The Hartree–Fock weight in dibenzothiophene, from energy moments

Dibenzothiophene, C₁₂H₈S, has the SMILES c1ccc2c(c1)sc1ccccc12, whose order numbers its heavy atoms. It is held planar, with these (y, z) in Å and their images under y → −y: C1 (−3.49, 0.26), C2 (−2.99, −1.05), C3 (−1.61, −1.28), C4 (−0.73, −0.19), C5 (−1.24, 1.13), C6 (−2.62, 1.35), S7 (0, 2.32). Hydrogens lie on the outer bisectors, with C–H = 1.09 Å. Ĥ is the Coulomb Hamiltonian of 14 π electrons (82 more are frozen) in 10 orbitals: π₁² π₂² π₃² π₄² π₅² π₆² π₇² of Hartree–Fock (RHF) in 6-31G, and the lowest 3 of the 6 virtual π combinations closest to the STO-3G space. Its rounded integrals define a finite-basis problem, not the continuum one. Energies are in mEh, with totals counted from E(RHF) = −856.404 Eh. The Fock levels are π₁ −567 (15% each on C5 and C8), π₂ −499 (11% each on C6 and C9), π₃ −438 (40% on S7), π₄ −387 (16% each on C13 and C4), π₅ −352, π₆ −299 (17% each on C1 and C10), π₇ −292 (34% on S7), π₈ 168 (16% each on C1 and C10), π₉ 213 (14% each on C11 and C2) and π₁₀ 231 (14% each on C5 and C8). Percentages are uncertified weights of orbitals on atoms and, below, of vectors in excitations i → a of the RHF determinant (only the largest are listed).

ψ is the lowest of 2510 ¹A₁ states (in C₂v), with energy E₀. Bound w = |⟨Φ|ψ⟩|², for the RHF determinant Φ, from its Lanczos coefficients a_k (diagonal) and b_k, which encode its energy moments, and a sharp floor under the second level. Bounds are rounded outwards. Widths are taken from the printed bounds; other table entries, intermediate steps and diagnostics use unrounded values.

As exceptions, (V/D)², the share of the variance and the share of the slack come from the printed numbers.

The second ¹A₁ level (59% π₇ → π₈), rounded down, is β = 216. A verified Cholesky factorization of Ĥ − β plus a rank-one term proves that only ψ lies below it (this step needs the whole matrix, and is not timed below). So w is Φ's whole weight below 216. These are the heaviest excitations in ψ, each with the norm V and mean energy D of its part of ĤΦ, and the first-order weight (V/D)² (all uncertified):
excitation | coupling V | energy D | (V/D)² | weight in ψ
π₅ π₇ → π₉ π₁₀ | 64 | 901 | 0.0050 | 0.0091
π₆ π₇ → π₈ π₉ | 55 | 682 | 0.0065 | 0.0068
π₅ π₆ → π₈ π₁₀ | 48 | 717 | 0.0045 | 0.0056
π₆² → π₈² | 40 | 560 | 0.0051 | 0.0037
π₅² → π₉² | 44 | 771 | 0.0033 | 0.0034

Their V² make up 31% of the variance, b₁² = 204.82². With a₁ = 0, Cantelli's inequality gives w ≥ 216²/(216² + 204.82²) ≈ 0.526. Next, a₂ = 872.76, so the Ritz values are 436.38 ∓ √(436.38² + 204.82²) = −45.68 and 918.44. As E₀ is below the first, averaging (Ĥ − 918.44)² in Φ gives w ≤ (204.82² + 918.44²)/964.12² ≈ 0.953 (Gauss). For the other side, the pivots of the Lanczos matrix minus β start from d₁ = −216, with d₂ = 872.76 − 216 + 204.82²/216 = 851.0. Closing the chain with a* = β + b₂²/d₂ = 216 + 346.04²/851.0 = 356.7 makes β an eigenvalue, with the levels −64.3, 216 and 1077.8 (Gauss–Radau) and the lowest eigenvector (1, −0.3138, 0.2580). No spectrum with these moments has less weight below β (Chebyshev–Markov–Stieltjes), so w ≥ 1/(1 + 0.3138² + 0.2580²) ≈ 0.858.

Repeating this for 8 steps (42 ms to find a_k and b_k), the lowest levels also enclose E₀ (Lehmann, Ritz). The last column uses the uncertified w = 0.93518:
k | a_k | b_k | d_k | a* | E₀ ≥ | E₀ ≤ | w ≥ | w ≤ | width/(1 − w)
1 | 0 | 205 | −216 | 22 | −194.3 | 0 | 0.526 | 1 | 7.3
2 | 873 | 346 | 851 | 357 | −64.3 | −45.6 | 0.858 | 0.953 | 1.5
3 | 1343 | 571 | 986 | 547 | −53.4 | −50.1 | 0.918 | 0.941 | 0.35
4 | 1557 | 662 | 1010 | 650 | −51.69 | −50.96 | 0.9304 | 0.9365 | 0.094
5 | 1981 | 764 | 1331 | 655 | −51.28 | −51.12 | 0.9340 | 0.9356 | 0.025
6 | 1858 | 857 | 1204 | 826 | −51.198 | −51.158 | 0.93485 | 0.93530 | 0.0069
7 | 2177 | 898 | 1351 | 813 | −51.178 | −51.167 | 0.93508 | 0.93522 | 0.0022
8 | 2066 | 855 | 1253 | 799 | −51.1725 | −51.1697 | 0.935150 | 0.935190 | 0.00062

At k = 3, 75% of the slack is in the lower bound, whose spectrum puts 0.035 at 216. The true second level has 7.1×10⁻⁶, and the heaviest excited levels have 0.0046 at 442 (39% π₁ → π₈), 0.0053 at 559 (23% π₇² → π₉²) and 0.0068 at 575 (13% π₅ π₆ → π₈ π₁₀), uncertified. Lowering β to 82 or 2 would leave w ≥ 0.872 or 0.658. Knowing E₀ = −51.17 would give Eckart's w ≥ 216/267.17 ≈ 0.808, and Gordon's w ≤ 1/(1 + (51.17/204.82)²) ≈ 0.942, and then [0.922, 0.937] at k = 2, [0.9328, 0.9354] at k = 3 and [0.93471, 0.93523] at k = 4.